Ground-state bootstrap of four planar rotors with gear-like coupling

The angles φⱼ have period 2π, and nⱼ = −i ∂/∂φⱼ has no cut-off. H = n₁² + n₂² + n₃² + n₄² + V, with
  V = −0.5 cos(φ₁ + φ₄) − 0.5 cos(φ₂ + φ₃) − 0.5 cos(2φ₁ + φ₂) − 0.5 cos(2φ₃ + φ₄).
Bound the ground energy E₀ on both sides.

Bounds are rounded outwards (lower ones down, upper ones up). Gaps and growth factors come from the printed numbers.

The ground state is invariant under (φ₁, φ₂, φ₃, φ₄) → (−φ₁, −φ₂, −φ₃, −φ₄) and (φ₁, φ₂, φ₃, φ₄) → (φ₃, φ₄, φ₁, φ₂). For an angle θ, write i[H, θ] = 2κm with [θ, m] = i, and V′ = i[m, V]. The stationarity of m sin tθ is the recursion 2κt⟨m cos tθ m⟩ = ⟨V′ sin tθ⟩ − ½κt³⟨cos tθ⟩. For instance, at t = 1:
  θ = 2φ₁ + φ₂: κ = 5, m = 0.4n₁ + 0.2n₂, V′ = 0.2 sin(φ₁ + φ₄) + 0.1 sin(φ₂ + φ₃) + 0.5 sin(2φ₁ + φ₂)
    ⟨m cos θ m⟩ = 0.025 − 0.25⟨cos(2φ₁ + φ₂)⟩ + 0.005⟨cos(2φ₁ − φ₃)⟩ + 0.01⟨cos(φ₁ + φ₂ − φ₄)⟩ − 0.01⟨cos(3φ₁ + φ₂ + φ₄)⟩ − 0.005⟨cos(2φ₁ + 2φ₂ + φ₃)⟩ − 0.025⟨cos(4φ₁ + 2φ₂)⟩
  θ = φ₁ + φ₄: κ = 2, m = 0.5n₁ + 0.5n₄, V′ = 0.5 sin(φ₁ + φ₄) + 0.5 sin(2φ₁ + φ₂) + 0.25 sin(2φ₃ + φ₄)
    ⟨m cos θ m⟩ = (2 − 8⟨cos(φ₁ + φ₄)⟩ + 2⟨cos(φ₁ + φ₂ − φ₄)⟩ + ⟨cos(φ₁ − 2φ₃)⟩ − 2⟨cos(2φ₁ + 2φ₄)⟩ − 2⟨cos(3φ₁ + φ₂ + φ₄)⟩ − ⟨cos(φ₁ + 2φ₃ + 2φ₄)⟩)/32

For a real periodic F, H is the local energy ε = (H exp F)/exp F plus a positive form in the operators ∂ⱼ − ∂ⱼF. Take
  F = 0.19 cos(φ₁ + φ₄) + 0.19 cos(φ₂ + φ₃) + 0.09 cos(2φ₁ + φ₂) + 0.09 cos(2φ₃ + φ₄)
  ∂₁F = −0.19 sin(φ₁ + φ₄) − 0.18 sin(2φ₁ + φ₂)
  ∂₂F = −0.19 sin(φ₂ + φ₃) − 0.09 sin(2φ₁ + φ₂)
  ∂₃F = −0.19 sin(φ₂ + φ₃) − 0.18 sin(2φ₃ + φ₄)
  ∂₄F = −0.19 sin(φ₁ + φ₄) − 0.09 sin(2φ₃ + φ₄)
  ε = −0.1127 − 0.12 cos(φ₁ + φ₄) − 0.12 cos(φ₂ + φ₃) − 0.05 cos(2φ₁ + φ₂) − 0.0171 cos(2φ₁ − φ₃) − 0.0342 cos(φ₁ + φ₂ − φ₄) − 0.0171 cos(φ₁ − 2φ₃) − 0.0342 cos(φ₂ − φ₃ − φ₄) − 0.05 cos(2φ₃ + φ₄) + 0.0361 cos(2φ₁ + 2φ₄) + 0.0361 cos(2φ₂ + 2φ₃) + 0.0342 cos(3φ₁ + φ₂ + φ₄) + 0.0171 cos(2φ₁ + 2φ₂ + φ₃) + 0.0171 cos(φ₁ + 2φ₃ + 2φ₄) + 0.0342 cos(φ₂ + 3φ₃ + φ₄) + 0.02025 cos(4φ₁ + 2φ₂) + 0.02025 cos(4φ₃ + 2φ₄)
A sum of squares proves ε ≥ −0.51, so E₀ ≥ −0.51. With more harmonics,
  F = 0.23 cos(φ₁ + φ₄) + 0.23 cos(φ₂ + φ₃) + 0.09 cos(2φ₁ + φ₂) + 0.09 cos(2φ₃ + φ₄) − 0.01 cos(2φ₁ + 2φ₄) − 0.01 cos(2φ₂ + 2φ₃)
  ε = −0.1471 − 0.0308 cos(φ₁ + φ₄) − 0.0308 cos(φ₂ + φ₃) − 0.05 cos(2φ₁ + φ₂) − 0.0207 cos(2φ₁ − φ₃) − 0.0414 cos(φ₁ + φ₂ − φ₄) − 0.0207 cos(φ₁ − 2φ₃) + 0.0036 cos(2φ₂ − φ₄) + 0.0036 cos(φ₂ − 2φ₄) − 0.0414 cos(φ₂ − φ₃ − φ₄) − 0.05 cos(2φ₃ + φ₄) − 0.0271 cos(2φ₁ + 2φ₄) − 0.0271 cos(2φ₂ + 2φ₃) + 0.0414 cos(3φ₁ + φ₂ + φ₄) + 0.0207 cos(2φ₁ + 2φ₂ + φ₃) + 0.0018 cos(2φ₁ − 2φ₃ + φ₄) + 0.0018 cos(2φ₁ − φ₂ − 2φ₃) + 0.0207 cos(φ₁ + 2φ₃ + 2φ₄) + 0.0414 cos(φ₂ + 3φ₃ + φ₄) + 0.02025 cos(4φ₁ + 2φ₂) − 0.0092 cos(3φ₁ + 3φ₄) − 0.0092 cos(3φ₂ + 3φ₃) + 0.02025 cos(4φ₃ + 2φ₄) − 0.0036 cos(4φ₁ + φ₂ + 2φ₄) − 0.0018 cos(2φ₁ + 3φ₂ + 2φ₃) − 0.0018 cos(2φ₁ + 2φ₃ + 3φ₄) − 0.0036 cos(2φ₂ + 4φ₃ + φ₄) + 0.0004 cos(4φ₁ + 4φ₄) + 0.0004 cos(4φ₂ + 4φ₃)
Now ε ≥ −0.41, so E₀ ≥ −0.41.

At level L, an operator O combines products of up to L of V's exponentials, and of up to L − 1 with one nⱼ. Every state has ⟨O†O⟩ ≥ 0, and the ground state is stationary and has ⟨O†[H, O]⟩ ≥ 0 too. The least and greatest ⟨H⟩ that they allow bound E₀, by exactly checked semidefinite duals. The gap is from the lower bound to the best trial energy, relative to the energy gained from V, −E₀ ≈ 0.173.

L | operators | lower, from ⟨O†O⟩ alone | lower | upper | gap | seconds
1 | 13 | −0.362 | −0.214 | none | 0.24 | 0.08
2 | 77 | −0.1753 | −0.17300 | 30.364 | 0.0017 | 5

Trial states give E₀ ≤ 0 (a product state) and E₀ ≤ −0.17271 (all |nⱼ| ≤ 6). With constraints left out at level 2:

restriction | lower | distance from the best trial energy grows by
no exponential multiplies an nⱼ | −0.1769 | ×14
only multiples of one term's angle | −0.1740 | ×4.4
⟨O†[H, O]⟩ ≥ 0 only at level 1, stationarity kept | −0.1745 | ×6.2
no product of two exponentials | −0.1768 | ×14
no new operator uses 2φ₁ + φ₂ or 2φ₃ + φ₄ | −0.184 | ×39

The constraints bound other means too. The last column is uncertified, and in the product state all these means are within 10⁻⁴ of zero.

mean of | certified at level 2, with ⟨H⟩ ≤ the trial energy | an optimum of ⟨O†O⟩ ≥ 0 at level 1
cos(2φ₁ + φ₂) | [0.1006, 0.1031] | 0.24
cos(φ₁ + φ₄) | [0.2369, 0.2441] | 0.40
n₁² | [0.0488, 0.0511] | 0.080
n₁n₂ | [0.00988, 0.01042] | 0.015
n₄² | [0.0340, 0.0361] | 0.061